Is there a gap in a four-state chain with the moves 01 ↔ 02 and 03 ↔ 12 ↔ 22?

Each site of an infinite chain has the states |0⟩, |1⟩, |2⟩, |3⟩, and H = Σhᵢ, where hᵢ acts on 2 consecutive sites as P₁ + P₂ + 2P₃, with orthogonal projectors on
P₁: 2|01⟩ − 3|02⟩
P₂: 3|03⟩ − 2|12⟩ + 2|22⟩
P₃: the span of |23⟩, |33⟩
Bound Δ, the infimum of the positive spectrum over all finite defects and domain walls between zero-energy states.

All bounds are rounded outwards (lower ones down, upper ones up). The percentage width comes from the printed bounds.

The moves conserve the count N(1) + N(2) + 2N(3). Up to period 3, the repeating patterns on which no term acts are 0, 1, 13, 113 and 132.

Upper bounds. H maps a finite defect in such patterns only to other shapes and positions of it, and any positive level among these is at least Δ. A search of hundreds of defects for low levels gave these examples:
- …000 133 000… and …000 233 000… form a closed class, which stays in place. On it 13H = [[30,−6], [−6,61]]. Here the lowest level is (91 − √1105)/26 ≤ 2.222.
- …000 111… and …000 2 111… form a closed class, which stays in place. On it 13H = [[4,−6], [−6,9]]. Here there is 1 zero mode, and the next level is 1.
- …000 13 000… and …000 23 000… form a closed class, which stays in place. On it 13H = [[4,−6], [−6,35]]. Here the lowest level is (39 − √1105)/26 ≤ 0.221480.

On 3 sites, h₁+h₂ splits the strings on which it acts into connected classes:
001 002 (and 5 more with this spectrum): [[4,−6], [−6,9]]/13, eigenvalues 0, 1
003 012 022: [[117,−78,78], [−78,120,−154], [78,−154,205]]/221, characteristic polynomial x(221x² − 442x + 121), eigenvalues 0, 0.327, 1.67
013 023: [[4,−6], [−6,35]]/13, characteristic polynomial 13x² − 39x + 8, eigenvalues (39 − √1105)/26, (39 + √1105)/26
030 120 220 (and 2 more with this spectrum): [[9,−6,6], [−6,4,−4], [6,−4,4]]/17, eigenvalues 0 (×2), 1
032 103 112 122 203 212 222: [[9,0,0,−6,0,0,6], [0,9,−6,6,0,0,0], [0,−6,4,−4,0,0,0], [−6,6,−4,8,0,0,−4], [0,0,0,0,9,−6,6], [0,0,0,0,−6,4,−4], [6,0,0,−4,6,−4,8]]/17, characteristic polynomial x⁴(x − 1)(289x² − 578x + 257), eigenvalues 0 (×4), (17 − 4√2)/17, 1, (17 + 4√2)/17
033 123 223: [[43,−6,6], [−6,38,−4], [6,−4,38]]/17, eigenvalues 2 (×2), 3
133 (and 7 more with this spectrum): 2
233 (and 1 more with this spectrum): 4

A short certificate, checked exactly, is M = {h₁,h₂} + ΣᵢΣ_P aᵢ(P) g(P) Pᵢ ≥ 0, where h = Σg(P) P:
projector | g | a₁, a₂ | g − Σa
P₁ | 1 | 0.78, 0.01 | 0.21
P₂ | 1 | 0.2, 0.59 | 0.21
P₃ | 2 | 0.01, 1.78 | 0.21
The anticommutators have total weight 1 at distance 1, as in H², and farther terms commute and have products ≥ 0. So the translates of M add up to at most H² − 0.21H, and Δ ≥ 0.21.

Lower bounds. Let εₘ be the least nonzero level of m consecutive terms with open ends. Terms more than 1 apart commute, so their products are ≥ 0, and ‖h‖ ≤ 2. Squaring the block and adding its translates, as Knabe did, then gives Δ ≥ (mεₘ − 2)/(m − 1), which no length below makes positive. More flexibly, a semidefinite program makes Σᵢⱼhᵢhⱼ/(m − |i − j|) − γΣhᵢ/m + Y⊗1 − 1⊗Y ≥ 0 on the block, where Y acts on the excited states of m − 1 terms, within each class of strings that they connect. Over all translates Y cancels and only distant products are missing, so H² ≥ γH and Δ ≥ γ.
m | largest matrix | εₘ ≥ | in the class of | unknowns in Y | γ | seconds
2 | 7 | 0.2214 | 013 | 4 | 0.221479 | 0.08
3 | 17 | 0.2214 | 0013 | – | not run | 0.04
4 | 41 | 0.2214 | 00013 | – | not run | 0.1
5 | 99 | 0.2214 | 000013 | – | not run | 0.3

What mattered at m = 2. Each version of that inequality is limited by a worst block state (uncertified), whose products at distance 0, 1, … add up to about the best γ, in units of its energy. With Y = 0 it has 60, 40% of its energy on successive terms, whereas Y forces equal shares.
version | % of its energy in the leading parts of h | products by distance | γ
Y = 0 | P₁: 60, P₃: 40 | 1.396, −2.302 | none
full | P₁: 70, P₃: 30 | 1.305, −1.083 | 0.221479

So 0.221479 ≤ Δ ≤ 0.221480, a width of under 0.001% of the upper bound.